Two-dimensional H₂⁺ at a bond length of 2, odd in z: a lower bound from the local energy, built term by term

An electron moves in the xz plane around two fixed nuclei on the z axis: A, of charge 1, at z = −1, and B, of charge 1, at z = 1. Its distances are a from A and b from B. E is the lowest level that is odd in z. In atomic units, without the constant Coulomb energy between A and B,
  H = −∇²/2 + V, with V = −1/a − 1/b.
A large variational calculation gives E ≈ −2.36652 (computed), and the continuum for this symmetry starts at 0. The task is to prove a lower bound without a basis set.

Use the elliptic coordinates λ = (a + b)/2 and μ = (a − b)/2, and let p = λ² − μ², so that λ ≥ 1, −1 ≤ μ ≤ 1 and V = −2λ/p. The lowest state is unique and has no nodes beyond those that its symmetry forces, so it is χ times a function of λ and μ that is even in μ, where χ = z. As ∇²χ = 0, ∇²(χf) = χΔf, where Δf = ∇²f + 2∇χ·∇f/χ. Then
  |∇λ|² = (λ² − 1)/p, |∇μ|² = (1 − μ²)/p, ∇λ·∇μ = 0, Δλ = 3λ/p − 2/(λp), Δμ = 2/(μp) − 3μ/p.

The local energy of φ = χ exp(−S) is
  W = Hφ/φ = V + ΔS/2 − |∇S|²/2.
For any state ψ of this form, integration by parts gives ⟨ψ|H − W|ψ⟩ = ∫|∇ψ − ψ∇φ/φ|²/2 ≥ 0, so E ≥ inf W (Barta's inequality). Here S must be finite inside the region. It may have cusps, but no kink across a line, which would add a delta function to W. W is concave in the coefficients of S, so optimizing them is a convex problem with one constraint for each configuration, and only a few constraints are active. Adding a multiple of f to S changes W at the rate Δf/2 − ∇S·∇f. It can raise the best bound by at most its coefficient times the sum of these rates, weighted by the active constraints' Lagrange multipliers. Limits are for ε → 0⁺. Where W diverges, the constraint is that its leading coefficient is not negative, and the rates are those of that coefficient. The rates use the printed coefficients. Multipliers and optimized values are only computed. The multipliers add up to 1, apart from those where W diverges, and negligible ones are left out. “Proved” means that W ≥ the bound, with its denominators cleared, was verified rigorously for all configurations by Bernstein subdivision. Proved bounds are rounded down, and the gaps and their percentages come from the bounds and E as printed.

Start with S = αλ, for which
  W = −α/(λp) − α²(λ² − 1)/(2p) + (3α − 4)λ/(2p).
With α = 4, E ≥ −8 is proved, which leaves a gap of 5.6 to the computed E.
At the optimum, the active constraints are:
  (1) λ = 1/ε + 1, μ = 0 (far away, in the midplane): W → −α²/2, multiplier 1
  (2) λ = 1 + ε, μ = 1 (at B): εW → α/4 − 1, multiplier 16

Each new term comes from a scan of simple ones, with constants sized from the variational wave function. Every candidate in turn is added, with all the coefficients roughly optimized, and one is picked by how much of the gap it closes, with a penalty for a long Δf. The other candidates shown are sampled afterwards, favouring those that gain, but leaving out any that beat it or nearly tie. Pairs of the candidates shown are tried too, though some may be skipped. A pair is kept only if it looks clearly better than those tried that include the term picked and have no tiny coefficient. The search also tries dropping a term that it added earlier, or changing any constant in it. These tries are reported only when they are adopted.

Round 1. About 30 candidates are tried for a term βf, including these:
  f = μ⁴, Δf = 4(5μ² − 6μ⁴)/p.
  f = ln(2 + μ²), Δf = (2(3 − 4μ²)/(2 + μ²) + 4(μ⁴ − μ²)/(2 + μ²)²)/p.
  f = μ², Δf = 2(3 − 4μ²)/p.
  f = 1/λ, Δf = −1/(λp).
  f = λ/(1 + λ), Δf = −(2 − 2λ − λ²)/(λ(1 + λ)²(λ² − μ²)).
  f = 1/λ², Δf = −2/(λ⁴p).
  f = ln(1 + λ² − μ²), Δf = (4(λ² − μ² − λ⁴ + μ⁴)/(1 + λ² − μ²)² − 4(3 − 2λ² − 2μ²)/(1 + λ² − μ²))/p.
With all the coefficients optimized again:
  f | rates at (1), (2) | weighted sum | best β | bound
  μ⁴ | 0, −1 | −16 | −0.34 | −4.0
  ln(2 + μ²) | 0, −0.17 | −2.7 | −2.0 | −3.6
  μ² | 0, −0.5 | −8 | −0.70 | −3.5
  1/λ | 0, −0.25 | −4 | −0.89 | −5.0
  λ/(1 + λ) | 0, 0.063 | 1.0 | 3.7 | −4.7
  1/λ² | 0, −0.5 | −8 | −0.41 | −5.3
  ln(1 + λ² − μ²) | 0, 1 | 16 | 0.57 | −2.9
Keep ln(1 + λ² − μ²), so that S = αλ + β ln(1 + λ² − μ²).
With β = 0.6 and α = 2.05, E ≥ −2.95 is proved, which leaves a gap of 0.58.
At the optimum, the active constraints are:
  (1) λ = 1.3, μ = 1 (on the axis, 0.30 from B): multiplier 0.7
  (2) λ = 1, μ = 0.91 (between A and B, 0.090 from B): multiplier 0.3
Constraint (1) lies on μ = 1, where
  W = −β/λ² − β/(λ²(λ² − 1)) − α/(λ(λ² − 1)) + 3β/(λ² − 1) + (3α − 4)λ/(2(λ² − 1)) − (2β/λ + α)²/2.

Round 2. About 30 candidates are tried for a term γf, including these:
  f = μ⁶, Δf = 6(7μ⁴ − 8μ⁶)/p.
  f = 1/λ.
  f = 1/λ².
  f = μ²/(0.2 + μ²), Δf = −30(3μ² − 1)/((1 + 5μ²)³(λ² − μ²)).
  f = μ²/(2 + μ²), Δf = −12(3μ² − 2)/((2 + μ²)³(λ² − μ²)).
  f = ln(4 + μ) + ln(4 − μ), Δf = −2(48 − 65μ² + 2μ⁴)/((λ² − μ²)(μ² − 16)²).
With all the coefficients optimized again:
  f | rates at (1), (2) | weighted sum | best γ | bound
  μ⁶ | −4.3, 8.0 | −0.61 | no gain (meaning under about 1% of what is left to gain)
  1/λ | 1.2, −2.9 | −0.03 | no gain
  1/λ² | 2.2, −5.8 | −0.2 | no gain
  μ²/(0.2 + μ²) | −0.20, −0.63 | −0.33 | −0.095 | −2.90
  μ²/(2 + μ²) | −0.32, −0.32 | −0.32 | −0.96 | −2.72
  ln(4 + μ) + ln(4 − μ) | 0.097, 0.00081 | 0.068 | 2.5 | −2.83
Some of their pairs, including the one that looked best, as γf + δg:
  f | g | best γ, δ | bound
  1/λ | ln(4 + μ) + ln(4 − μ) | −0.49, 5.8 | −2.55
  1/λ² | μ²/(2 + μ²) | −0.073, −1.0 | −2.60
  1/λ² | ln(4 + μ) + ln(4 − μ) | −0.18, 4.9 | −2.60
  μ⁶ | 1/λ | −0.070, −0.32 | −2.88
Keep 1/λ and ln(4 + μ) + ln(4 − μ), so that S = αλ + β ln(1 + λ² − μ²) + γ/λ + δ(ln(4 + μ) + ln(4 − μ)).
With δ = 6, γ = −0.5, β = 0.19 and α = 2.26, E ≥ −2.556 is proved, which leaves a gap of 0.19.
At the optimum, the active constraints are:
  (1) λ = 1.078, μ = 0.9 (0.18 from B): multiplier 0.58
  (2) λ = 1.091, μ = 0.91 (0.18 from B): multiplier 0.2
  (3) λ = 1/ε + 1, μ = 1 (far away, on the axis, on the side of B): W → −α²/2, multiplier 0.16
  (4) λ = 1.28, μ = 1 (on the axis, 0.28 from B): multiplier 0.06
Constraint (3) lies on λ = 1/ε + 1, where
  W → −α²/2.

Round 3. Try other constants in the term ln(1 + λ² − μ²), written as ln(k + λ² − μ²):
  k = 0.2: −2.543
  k = 0.5: −2.543
  k = 3: −2.489
  k = 5: −2.499
Keep k = 3, so that S = αλ + β ln(3 + λ² − μ²) + γ/λ + δ(ln(4 + μ) + ln(4 − μ)).
With δ = 6, γ = −0.6, β = 0.4 and α = 2.17, E ≥ −2.495 is proved, which leaves a gap of 0.13.
At the optimum, the active constraints are:
  (1) λ = 1.082, μ = 0.91 (0.17 from B): multiplier 0.77
  (2) λ = 2.8, μ = 1 (on the axis, 1.8 from B): multiplier 0.23

Round 4. About 17 candidates are tried for a term ηf, including these:
  f = ln(1 + λ² − μ²).
  f = μ⁶.
  f = μ⁴.
  f = λ², Δf = 2(4λ² − 3)/p. It makes ε²W → −2η² at λ = 1/ε + 1, μ = 0, so η = 0.
  f = 1/λ².
  f = λμ², Δf = (6λ − 2μ²/λ − 5λμ²)/p.
One more from the sample is left out, because its weighted sum of rates is unreliable.
With all the coefficients optimized again:
  f | rates at (1), (2) | weighted sum | best η | bound
  ln(1 + λ² − μ²) | 0.23, −1.5 | −0.17 | −0.19 | −2.456
  μ⁶ | 4.0, −0.44 | 3.0 | 0.026 | −2.424
  μ⁴ | 1.6, −0.29 | 1.2 | 0.072 | −2.408
  1/λ² | 0.18, 0.22 | 0.19 | 0.17 | −2.456
  λμ² | 0.41, −2.3 | −0.21 | −0.062 | −2.481
Keep μ⁴, so that S = αλ + β ln(3 + λ² − μ²) + γ/λ + δ(ln(4 + μ) + ln(4 − μ)) + ημ⁴.
With η = 0.07, δ = 8.2, γ = −0.6, β = 0.363 and α = 2.157, E ≥ −2.41 is proved, which leaves a gap of 0.043.
At the optimum, the active constraints are:
  (1) λ = 1.03, μ = 0.77 (0.26 from B): multiplier 0.47
  (2) λ = 1.143, μ = 1 (on the axis, 0.14 from B): multiplier 0.35
  (3) λ = 3, μ = 1 (on the axis, 2.0 from B): multiplier 0.18

Round 5. About 10 candidates are tried for a term ζf, including these:
  f = ln(0.3 + λ² − μ²), Δf = (4(λ² − μ² − λ⁴ + μ⁴)/(0.3 + λ² − μ²)² − 4(3 − 2λ² − 2μ²)/(0.3 + λ² − μ²))/p.
  f = 1/(1.3 + μ) + 1/(1.3 − μ), Δf = 156000(192μ² − 169)/((100μ² − 169)³(λ² − μ²)).
  f = λμ².
  f = 1/λ².
  f = λ². It makes ε²W → −2ζ² at λ = 1/ε + 1, μ = 0, so ζ = 0.
With all the coefficients optimized again:
  f | rates at (1), (2), (3) | weighted sum | best ζ | bound
  ln(0.3 + λ² − μ²) | −3.0, −0.56, −1.5 | −1.9 | −0.0084 | −2.396
  1/(1.3 + μ) + 1/(1.3 − μ) | 9.4, −18, −0.68 | −2.0 | −0.0022 | −2.404
  λμ² | 3.1, −3.9, −2.3 | −0.32 | −0.063 | −2.396
  1/λ² | −1.2, 1.9, 0.18 | 0.13 | 0.38 | −2.392
Keep 1/λ², so that S = αλ + β ln(3 + λ² − μ²) + γ/λ + δ(ln(4 + μ) + ln(4 − μ)) + ημ⁴ + ζ/λ².
With ζ = 0.3, η = 0.066, δ = 9.3, γ = −1.32, β = 0.09 and α = 2.185, E ≥ −2.393 is proved, which leaves a gap of 0.026.

In all, S = 2.185λ + 0.09 ln(3 + λ² − μ²) − 1.32/λ + 9.3(ln(4 + μ) + ln(4 − μ)) + 0.066μ⁴ + 0.3/λ²
gives E ≥ −2.393. The gap is 0.47% of the first one, and 1.1% of the binding energy. Optimized, all the terms give −2.392, and leaving out one that was added earlier would give:
  without ln(3 + λ² − μ²): −2.392
  without 1/λ: −2.449
  without ln(4 + μ) + ln(4 − μ): −2.57
  without μ⁴: −2.456